Certifying the spin gap of a C₁₂H₁₂ non-Kekulé diradical with one square in the Pariser–Parr–Pople model

The molecule is C₁₂H₁₂, with the SMILES [CH2]C([CH2])=CC1=CC=C1C(=C)C=C. Its 12 carbons, numbered in that order, have one π orbital each, and the 12 bonds are 1–2–3, 4–5–…–10, 11–12, 2–4, 5–8 and 9–11. The Hamiltonian is H = −t Σ hᵢⱼ + U Σ nᵢ↑nᵢ↓ + Σ Vᵢⱼ(nᵢ − 1)(nⱼ − 1), where hᵢⱼ = Σσ (c†ᵢσ cⱼσ + h.c.) hops along a bond. Here t = 2.4 eV and U = 11.26 eV. The geometry is idealized as flat, with bonds of 1.4 Å, regular rings, radial bonds from the rings and 120° angles in the chains; 1–2–4–5, 2–4–5–8, 5–8–9–11 and 8–9–11–12 are trans. The last sum has each pair of atoms once. At r Å apart, Vᵢⱼ is Ohno's form U/√(1 + (Ur/14.4)²) rounded to 0.01 eV, which at the shortest distances gives 7.59 eV at 1.40 Å, 6.11 eV at 1.98 Å and 5.25 eV at 2.425 Å.

For 12 π electrons in this finite lattice model, E(S) is the lowest energy with total spin S. Which spin lies lowest, and by how much?

Bounds are rounded outwards (lower ones down, upper ones up). Gaps and ratios come from the rounded numbers.

The Hückel levels are ±5.689, ±4.331, ±3.673, ±1.706, ±1.263 and 0 (twice) eV, so 12 free electrons leave an open shell, with two in the two orbitals at 0 eV. That level is spanned by |1⟩ − |3⟩ and |6⟩ − |8⟩ + |10⟩, which share no atom. Atoms 1, 3, 4, 6, 8, 10 and 11 form one sublattice, against five in the other, so Ovchinnikov's rule suggests S = 1. The table has the first four of the seven possible spins.

S | multiplets | free electrons | E(S) ≤ (Lanczos vector)
0 | 226,512 | −33.32 | −23.6285
1 | 382,239 | −33.32 | −23.6775
2 | 196,625 | −30.80 | −21.9348
3 | 44,044 | −27.39 | −19.5360

The trial states suggest Δ = E(0) − E(1) ≈ 0.0490 eV, but a positive lower bound on Δ needs a lower bound on E(0) above −23.6775 eV. We minimize ⟨H⟩ over moments for which ⟨A†B⟩ is a positive semidefinite matrix, and verify the dual solution in interval arithmetic. The sector enters as ⟨A†Z⟩ = 0 for Z = Σnᵢ − 12 and the total Sᶻ − S and S⁺, which annihilate a multiplet's top state. Moments are averaged over particle–hole conjugation. Rung 0 draws A and B from 1, cᵢσ, nᵢ, nᵢ↑nᵢ↓, cᵢ↑cᵢ↓ and the spins Sᵢ, and each later rung adds a family, all together with adjoints, spin-rotated images and i ↔ j.

rung | added | moments | seconds | E(0) ≥ | E(1) ≥ | Δ ≥ | Δ ≤
0 | – | 311 and 552 | 0.4 | −33.3245 | −33.3245 | −9.6470 | 9.6960
1 | nᵢ↓cᵢ↑ on the 12 atoms | 408 and 750 | 0.7 | −28.2111 | −27.8293 | −4.5336 | 4.2008
2 | c†ᵢσ cⱼσ′ and cᵢσ cⱼσ′ on the 12 bonds | 870 and 1855 | 4.7 | −25.5468 | −25.2003 | −1.8693 | 1.5718
3 | Sᶻᵢcⱼ↑ + S⁻ᵢcⱼ↓ on the 12 bonds | 1210 and 2535 | 11 | −24.8251 | −24.6466 | −1.1476 | 1.0181
4 | nᵢcⱼ↑ on the 12 bonds | 1750 and 3629 | 28 | −24.4491 | −24.3129 | −0.7716 | 0.6844

No rung proves Δ > 0: the last leaves 0.8206 eV between the bounds on E(0), which is 17 times the expected gap. The differences of each rung's two lower bounds, −0.3818, −0.3465, −0.1785 and −0.1362 eV from rung 1 on, are only estimates, and rungs 1, 2, 3 and 4 have the sign opposite to the trial states'.

Fixing Sᶻ = 0 alone could never prove this order, since the triplet has such a component too. At rung 2 the bound with no condition on the spin is −25.6257 eV, against −25.5468 eV for S = 0.

Some uncertified moments at rung 4, beside the trial states', are:

moment | S = 0, optimum | S = 0, trial | S = 1, optimum | S = 1, trial
⟨Sᶻ₁⟩ | 0.000 | 0.000 | 0.291 | 0.302
⟨Sᶻ₂⟩ | 0.000 | 0.000 | −0.060 | −0.072
⟨Sᶻ₃⟩ | 0.000 | 0.000 | 0.284 | 0.292
⟨Sᶻ₄⟩ | 0.000 | 0.000 | 0.051 | 0.065
⟨Sᶻ₅⟩ | 0.000 | 0.000 | −0.026 | −0.057
⟨Sᶻ₆⟩ | 0.000 | 0.000 | 0.169 | 0.214
⟨Sᶻ₇⟩ | 0.000 | 0.000 | −0.030 | −0.087
⟨Sᶻ₈⟩ | 0.000 | 0.000 | 0.164 | 0.223
⟨h₁₂⟩ | 1.181 | 1.215 | 1.181 | 1.207
⟨h₂₃⟩ | 1.193 | 1.242 | 1.196 | 1.231
⟨h₂₄⟩ | 0.847 | 0.697 | 0.833 | 0.733
⟨h₄₅⟩ | 1.462 | 1.541 | 1.442 | 1.512
⟨h₅₆⟩ | 0.743 | 0.679 | 0.760 | 0.689
⟨h₅₈⟩ | 0.682 | 0.598 | 0.681 | 0.622
⟨h₆₇⟩ | 1.243 | 1.327 | 1.231 | 1.301
⟨h₇₈⟩ | 0.956 | 0.960 | 0.948 | 0.948
electrons per orbital at −1.706 | 1.898 | 1.884 | 1.888 | 1.884
electrons per orbital at −1.263 | 1.828 | 1.851 | 1.796 | 1.820
electrons per orbital at 0.000 | 1.000 | 1.000 | 1.000 | 1.000
electrons per orbital at 1.263 | 0.172 | 0.149 | 0.204 | 0.180

For the plain Hubbard model on the same graph, in units of t, the first rungs give these lower bounds on Δ.

model | E(1) ≤ | E(0) ≤ | difference | rung 1 | rung 2 | rung 3
Hubbard, U = 1t | −11.344 | −11.340 | 0.004 | −0.341 | −0.307 | −0.123
Hubbard, U = 2t | −9.292 | −9.274 | 0.018 | −0.709 | −0.641 | −0.241
Hubbard, U = 4t | −6.459 | −6.394 | 0.065 | −1.183 | −1.047 | −0.375